A two-dimensional donor in a disc with a harmonic potential: hypervirial bounds

In effective atomic units, H = −½∇² − 1/r + 8r² acts in the 2D continuum region r < 0.5, with ψ = 0 at r = 0.5. States go as e^(imφ). Use moments of the density to locate E, the second level with m = 0, and its force on the wall at r = R = 0.5, meaning −∂E/∂R at fixed potential. Levels are counted within that sector.

Bounds, including intermediate ones, are rounded outwards (lower ones down, upper ones up). Gaps come from the printed numbers.

With r = ½x and e = ½E, u = √r × (radial function) obeys −u″ + Qu = eu, where Q = −(1/4)/x² − 1/x + x². Let ∫u² dx = 1 and w = u′(1)². For g(0) = 0, the commutator with g∂ + ∂g gives ⟨Dg⟩ = g(1)w, where Dg = ½g‴ + 2(e − Q)g′ − Q′g. So
  g = x: w = 2e + ⟨1/x⟩ − 4⟨x²⟩
  g = x²: w = 4e⟨x⟩ + ½⟨1/x⟩ + 3 − 6⟨x³⟩
  g = x³: w = 6e⟨x²⟩ + 4 + 5⟨x⟩ − 8⟨x⁴⟩
  g = x⁴: w = 8e⟨x³⟩ + (27/2)⟨x⟩ + 7⟨x²⟩ − 10⟨x⁵⟩
  g = x⁵: w = 10e⟨x⁴⟩ + 32⟨x²⟩ + 9⟨x³⟩ − 12⟨x⁶⟩
  g = x⁶: w = 12e⟨x⁵⟩ + (125/2)⟨x³⟩ + 11⟨x⁴⟩ − 14⟨x⁷⟩
  g = x⁷: w = 14e⟨x⁶⟩ + 108⟨x⁴⟩ + 13⟨x⁵⟩ − 16⟨x⁸⟩
  g = x⁸: w = 16e⟨x⁷⟩ + (343/2)⟨x⁵⟩ + 15⟨x⁶⟩ − 18⟨x⁹⟩
If Dg > 0 inside and g(1) ≤ 0, the two sides have opposite signs, so no level has that e. Dg is linear in e, so checking two energies excludes all between. The windows below are placed knowing the levels, from local-energy bounds.

g = −2x + 5x² + 10x³ − 37x⁴ + 34x⁵ − 10x⁶ has g(1) = 0 and
  x·Dg = e(−4x + 20x² + 60x³ − 296x⁴ + 340x⁵ − 120x⁶) + 1/2 + 55x − (899/2)x² + 837x³ − 349x⁴ − 190x⁵ + 370x⁶ − 408x⁷ + 140x⁸.
At e = 8 that is 1/2 + 23x − (579/2)x² + 1317x³ − 2717x⁴ + 2530x⁵ − 590x⁶ − 408x⁷ + 140x⁸, which stays above 0.42 on 0 < x < 1, coming closest near x = 0.24.
At e = 13 that is 1/2 + 3x − (379/2)x² + 1617x³ − 4197x⁴ + 4230x⁵ − 1190x⁶ − 408x⁷ + 140x⁸, which stays above 0.13 on 0 < x < 1, coming closest near x = 0.11.
This excludes 8 ≤ e ≤ 13.

g = −6x + 13x² + 56x³ − 188x⁴ + 183x⁵ − 58x⁶ has g(1) = 0 and
  x·Dg = e(−12x + 52x² + 336x³ − 1504x⁴ + 1830x⁵ − 696x⁶) + 1/2 + 263x − 2258x² + 4564x³ − 2056x⁴ − 1086x⁵ + 1880x⁶ − 2196x⁷ + 812x⁸.
At e = 15 that is 1/2 + 83x − 1478x² + 9604x³ − 24616x⁴ + 26364x⁵ − 8560x⁶ − 2196x⁷ + 812x⁸, which stays above 0.49 on 0 < x < 1, coming closest near x = 0.
At e = 17 that is 1/2 + 59x − 1374x² + 10276x³ − 27624x⁴ + 30024x⁵ − 9952x⁶ − 2196x⁷ + 812x⁸, which stays above 0.45 on 0 < x < 1, coming closest near x = 0.10.
This excludes 15 ≤ e ≤ 17.

g = −2x + 9x² + 8x³ + 107x⁴ − 1428x⁵ + 4919x⁶ − 8114x⁷ + 7161x⁸ − 3268x⁹ + 608x¹⁰ has g(1) = 0 and
  x·Dg = e(−4x + 36x² + 48x³ + 856x⁴ − 14280x⁵ + 59028x⁶ − 113596x⁷ + 114576x⁸ − 58824x⁹ + 12160x¹⁰) + 5/2 + 59x + (2969/2)x² − 44939x³ + (589063/2)x⁴ − 822267x⁵ + (2243119/2)x⁶ − 712057x⁷ + 97194x⁸ + 141376x⁹ − 128898x¹⁰ + 65360x¹¹ − 13376x¹².
At e = 40 that is 5/2 − 101x + (5849/2)x² − 43019x³ + (657543/2)x⁴ − 1393467x⁵ + (6965359/2)x⁶ − 5255897x⁷ + 4680234x⁸ − 2211584x⁹ + 357502x¹⁰ + 65360x¹¹ − 13376x¹², which stays above 0.3 on 0 < x < 1, coming closest near x = 0.13.
At e = 44 that is 5/2 − 117x + (6137/2)x² − 42827x³ + (664391/2)x⁴ − 1450587x⁵ + (7437583/2)x⁶ − 5710281x⁷ + 5138538x⁸ − 2446880x⁹ + 406142x¹⁰ + 65360x¹¹ − 13376x¹², which stays above 0.55 on 0 < x < 1, coming closest near x = 0.09.
This excludes 40 ≤ e ≤ 44.

Local-energy bounds show that the second level is the only one between e = 17 and 40, with the next Δ ≈ 44.0 higher. For each degree of g, linear programs extend chains of excluded windows inwards from those two values until the steps become small, each aimed part of the way to the known level and checked exactly. On what is left, any g with g(1) = 1 puts w between the extremes of Dg.
degree | new windows | e ≥ | e ≤ | gap/Δ | w ≥ | w ≤ | seconds
4 | 0 | 17 | 40 | 0.52 | – | – | 0.05
6 | 1 | 17 | 40 | 0.52 | – | – | 0.08
8 | 4 | 21 | 40 | 0.43 | 48 | 85 | 0.2
10 | 10 | 23.7 | 30.0 | 0.14 | 51 | 63 | 0.3
12 | 18 | 25.2 | 27.7 | 0.057 | 53.9 | 58.3 | 0.7
14 | 16 | 25.6 | 27.1 | 0.034 | 54.7 | 57.2 | 0.7
16 | 16 | 25.91 | 26.83 | 0.021 | 55.1 | 56.8 | 0.9
The best of these give 51.8 ≤ E ≤ 53.7, and the force w/(2R³) = w/0.25 lies between 220.4 and 227.2.

The eigenfunction has e ≈ 26.36, ⟨1/x⟩ ≈ 4.489, ⟨x⟩ ≈ 0.4937 and ⟨x²⟩ ≈ 0.3213 (uncertified), so the first relation reads w ≈ 52.72 + 4.49 − 1.29 ≈ 55.9.